Heat-bath dynamics of a binary source with two bits of memory

A doubly infinite stationary sequence of bits continues with a 1 after 00, 01, 10 and 11 with probabilities 1/2, 1/3, 1/3 and 2/3. At rate 1 each site is redrawn given all the others. Bound the generator's gap Δ in equilibrium.

All bounds are rounded outwards (lower ones down, upper ones up), and net rates are rounded down. The percentage width comes from the printed bounds.

Minus the generator is H = Σhᵢ, with projectors hᵢ = 1 − (conditional average over site i). In each context, with a dot for that site, the odds of 0:1 are
9:16 in 00·00
9:8 in 00·01 10·00
3:1 in 00·10 01·00
3:4 in 00·11 11·00
6:1 in 01·01 10·10
2:1 in 01·10
1:2 in 01·11 11·10
9:4 in 10·01
3:2 in 10·11 11·01
1:8 in 11·11

Path coupling gives Δ ≥ κ if a one-site difference between two copies always heals faster, by κ, than it spreads. It spreads to a neighbour at the difference of that neighbour's two flip rates. The worst contexts, one for each net rate:
context | healing rate | spreading rates at offsets −2,−1,1,2 | net
0111·1101 | 1 | 1/3, 22/45, 11/21, 9/35 | −38/63
0011·1101 | 1 | 9/28, 11/21, 11/21, 9/35 | −263/420
0111·1110 | 1 | 1/3, 22/45, 22/45, 1/3 | −29/45
0011·1110 | 1 | 9/28, 11/21, 22/45, 1/3 | −0.668
0011·1100 | 1 | 9/28, 11/21, 11/21, 9/28 | −29/42
So it fails.

H² is H plus anticommutators, and only nearby ones can be negative. They obey {hᵢ,hⱼ} ≥ −c(hᵢ + hⱼ), with c the largest canonical correlation below 1 between the two sites, given the rest. The leading cases at each distance, one for each nonzero value:
context | joint weights | c²
00··00 | [[27,48], [48,16]] | 1872²/(75·64·75·64) = 0.152
00··01 | [[27,24], [48,8]] | 936²/(51·56·75·32) = 0.128
00··11 | [[9,12], [8,16]] | 48²/(21·24·17·28) = 8/833
01··10 | [[6,1], [1,2]] | 11²/(7·3·7·3) = 121/441
01··11 | [[6,4], [1,8]] | 44²/(10·9·7·12) = 242/945
10··01 | [[27,24], [24,4]] | 468²/(51·28·51·28) = 0.107
11··11 | [[3,2], [2,16]] | 44²/(5·18·5·18) = 0.239
00·1·00 | [[9,3], [3,4]] | 27²/(12·7·12·7) = 81/784
00·1·01 | [[18,3], [6,4]] | 54²/(21·10·24·7) = 81/980
00·1·10 | [[6,3], [2,4]] | 18²/(9·6·8·7) = 3/28
00·1·11 | [[3,6], [1,8]] | 18²/(9·9·4·14) = 1/14
01·1·01 | [[6,1], [3,2]] | 9²/(7·5·9·3) = 3/35
01·1·10 | [[2,1], [1,2]] | 3²/(3·3·3·3) = 1/9
01·1·11 | [[2,4], [1,8]] | 12²/(6·9·3·12) = 2/27
So c ≤ 11/21 and 1/3 at distances 1 and 2: H² ≥ (1 − 2Σc)H has coefficient −5/7 and fails.

The transfer matrix on 00, 01, 10, 11 is [[3,3,0,0], [0,0,4,2], [4,2,0,0], [0,0,2,4]]/6. From (2x − 1)(x − 1)(9x² + 3x + 1) = 0 its top eigenvalue is 1, with left vector (4, 3, 3, 3) and right (1, 1, 1, 1). So P(000) = 2/13, P(001) = 2/13, P(010) = 2/13, P(011) = 1/13, P(100) = 2/13, P(101) = 1/13, P(110) = 1/13, P(111) = 2/13.

Upper bounds. A test function Σₓe^(ikx)uₓ gives Δ ≤ f/S, its Dirichlet form over its variance, per site. Below, [w] is 1 where the string w occurs and 0 elsewhere. For u = [11] at k = 0, f sums probability × rate × |change|² over one direction of each move that contributes: 00(1→0)10 2/117 × 3/4 × 1; 00(1→0)11 4/117 × 3/7 × 1; 10(1→0)10 1/117 × 6/7 × 1; 10(1→0)11 2/117 × 3/5 × 1; 01(1→0)00 2/117 × 3/4 × 1; 01(1→0)01 1/117 × 6/7 × 1; 01(1→0)10 2/117 × 2/3 × 4; 01(1→0)11 4/117 × 1/3 × 4; 11(1→0)00 4/117 × 3/7 × 1; 11(1→0)01 2/117 × 3/5 × 1; 11(1→0)10 4/117 × 1/3 × 4; 11(1→0)11 8/117 × 1/9 × 4. S is the Fourier sum of the covariances at all distances. The best few distinct bounds from each length of string, with k the best multiple of π/2 or π/3 for each u:
u | mean | covariance at distance 0, 1, … | k | S | f | Δ ≤
[0] | 7/13 | 42/169, 3/169, 3/169 | 0 | 828/2197 | 0.2045 | 0.543
[00] | 4/13 | 36/169, 10/169, −3/169 | 2π/3 | 228/1183 | 0.1628 | 0.845
[11] | 3/13 | 30/169, 17/169, 25/507 | 0 | 1260/2197 | 0.257 | 0.449
[010] | 2/13 | 22/169, −4/169, 16/1521 | 2π/3 | 580/3549 | 0.1471 | 0.901
[111] | 2/13 | 22/169, 40/507, 68/1521 | 0 | 3058/6591 | 904/4095 | 0.476
[1111] | 4/39 | 140/1521, 88/1521, 160/4563, 272/13689 | 0 | 0.3561 | 0.1894 | 0.532
Optimizing u on 3, 4, 5, 7, 9 sites (4, 8, 16, 64, 256 parameters, 0.4 s) gives Δ ≤ 0.411, 0.404, 0.4021, 0.4010, 0.4009 at k = 0.

Lower bounds. Let εₘ be the least nonzero level of m consecutive terms with the worst fixed boundary. Terms more than 2 apart commute, so their products are ≥ 0, and ‖h‖ ≤ 1. Squaring the block and adding its translates, as Knabe did, then gives Δ ≥ (mεₘ − 2²)/(m − 2), which no length below makes positive. A semidefinite program also finds a γ for which H² − γH splits into positive m-term pieces and positive distant products, so Δ ≥ γ.
m | largest matrix | εₘ ≥ | that boundary | unknowns in the program | γ | seconds
3 | 8 | 0.4416 | 11…11 | 96 | 0.313 | 0.05
4 | 16 | 0.4110 | 11…11 | 448 | 0.360 | 0.2
5 | 32 | 0.3940 | 11…11 | 1920 | 0.382 | 2
6 | 64 | 0.3876 | 11…11 | 7936 | 0.3932 | 82
7 | 128 | 0.3856 | 11…11 | – | not run | 0.1
8 | 256 | 0.3855 | 11…11 | – | not run | 0.6

So 0.3932 ≤ Δ ≤ 0.4009, a width of 1.9% of the upper bound.